Glauber dynamics of the Ising ferromagnet in a field on the cubic lattice

Every site of the cubic lattice (each site has 6 neighbours) has a spin + or −. A configuration's weight has a factor 5/4 per bond with equal spins and 5 per +. At rate 1 each site is redrawn given the rest. Bound the generator's least nonzero decay rate Δ, for all large periodic systems whose sides are multiples of 6 cells.

All bounds and ranges are rounded outwards (lower limits down, upper ones up). The percentage width comes from the printed bounds.

Dobrushin's bound. A one-site difference between two coupled copies heals at rate 1. It spreads to a neighbour no faster than its influence, the total variation by which it changes that neighbour's law. So Δ ≥ 1 − Σ influence. Throughout, outside neighbours are treated as independent, even if shared or adjacent, which only adds cases. A site's law, as one neighbour (the partner) changes, with one row for each value of its odds:
other neighbours | odds +:− without the partner | P(+) if the partner is +, − | influence (decimals rounded up)
+++++ | 15625:1024 | 78125/82221, 3125/3381 | 0.0260
++++− | 625:64 | 3125/3381, 125/141 | 0.0378
+++−− | 25:4 | 125/141, 5/6 | 5/94
++−−− | 4:1 | 5/6, 16/21 | 1/14
+−−−− | 64:25 | 16/21, 256/381 | 80/889
−−−−− | 1024:625 | 256/381, 4096/7221 | 0.1047
With the largest influences rounded up, 1 − (6·0.1047) gives Δ ≥ 0.3718.

Pairs. Minus the generator is a sum H of projectors hₓ = 1 − (conditional average over site x), which commute unless adjacent, so H² ≥ H + Σ{h,h′} over bonds. Also {h,h′} ≥ −c(h + h′), with c the two sites' maximal correlation given the rest. The largest distinct values:
their odds without each other | joint weights | c²
1024:625, 1024:625 | [[1048576,512000], [512000,390625]] | 0.01096
So the largest c equals the largest influence, and this gains nothing on Dobrushin.

The coefficient of h may depend on the other sites, which h leaves alone. An exact check shows {h,h′} + ah + a′h′ ≥ 0 with these a, listed by the site's odds without its partner, for partner +, −:
15625:1024 → 0.04, −0.03; 625:64 → 0.06, −0.05; 1024:625 → 1.16, 0.04; 25:4 → 0.08, −0.06; 64:25 → 0.29, −0.18; 4:1 → 0.14, −0.08
Over its bonds, a site's a add up to 6·0.04 = 0.24 amid ++++++; −0.03 + 5·0.06 = 0.27 amid +++++−; −2·0.05 + 4·0.08 = 0.22 amid ++++−−; −3·0.06 + 3·0.14 = 0.24 amid +++−−−; 2·0.29 − 4·0.08 = 0.26 amid ++−−−−; 1.16 − 5·0.18 = 0.26 amid +−−−−−; 6·0.04 = 0.24 amid −−−−−−. The largest possible sum is 0.27, so Δ ≥ 0.73.

Clusters. A semidefinite program shares the products in H² among the bonds and the connected sets of k sites, so that each set's Σb{h,h′} + Σah is ≥ 0 for every boundary. Then Δ ≥ 1 − Σa, summed over the sets that contain a site.
k | shapes | boundary cases | Δ ≥ (each a constant) | Δ ≥ (each a depends on the neighbours) | unknowns in the latter | seconds
2 | 1 | 21 | 0.3719 | 0.786 | 12 | 0.03
3 | 1 | 126 | 0.400 | 0.798 | 41 | 0.2
4 | 3 | 830 | 0.436 | 0.804 | 95 | 8
Without the positive products of non-neighbours, k = 4 gives 0.793.

Upper bound. Δ ≤ ⟨H²⟩/⟨H⟩ for any test function. Take Σεₓuₓ, with u = 1, −1 on +, − and ε of one sign. With dₓ = hₓuₓ, the ratio is 1 + 2Σ_bonds Re(ε*ε′)⟨dd′⟩/Σ_sites |ε|²⟨d²⟩. Each average lies between its extremes over all boundary conditions of a surrounding patch:
patch | ⟨d²⟩ | ⟨dd′⟩ | Δ ≤
12 sites (0.02 s) | 0.219 to 0.347 | −0.0166 to −0.0064 | 0.890
14 sites (0.04 s) | 0.22 to 0.321 | −0.015 to −0.0064 | 0.881
20 sites (1 s) | 0.222 to 0.263 | −0.0115 to −0.0064 | 0.854
Per cell, the last is 1 + (−6·0.0064)/(0.263). So 0.804 ≤ Δ ≤ 0.854, a width of 5.9% of the upper bound.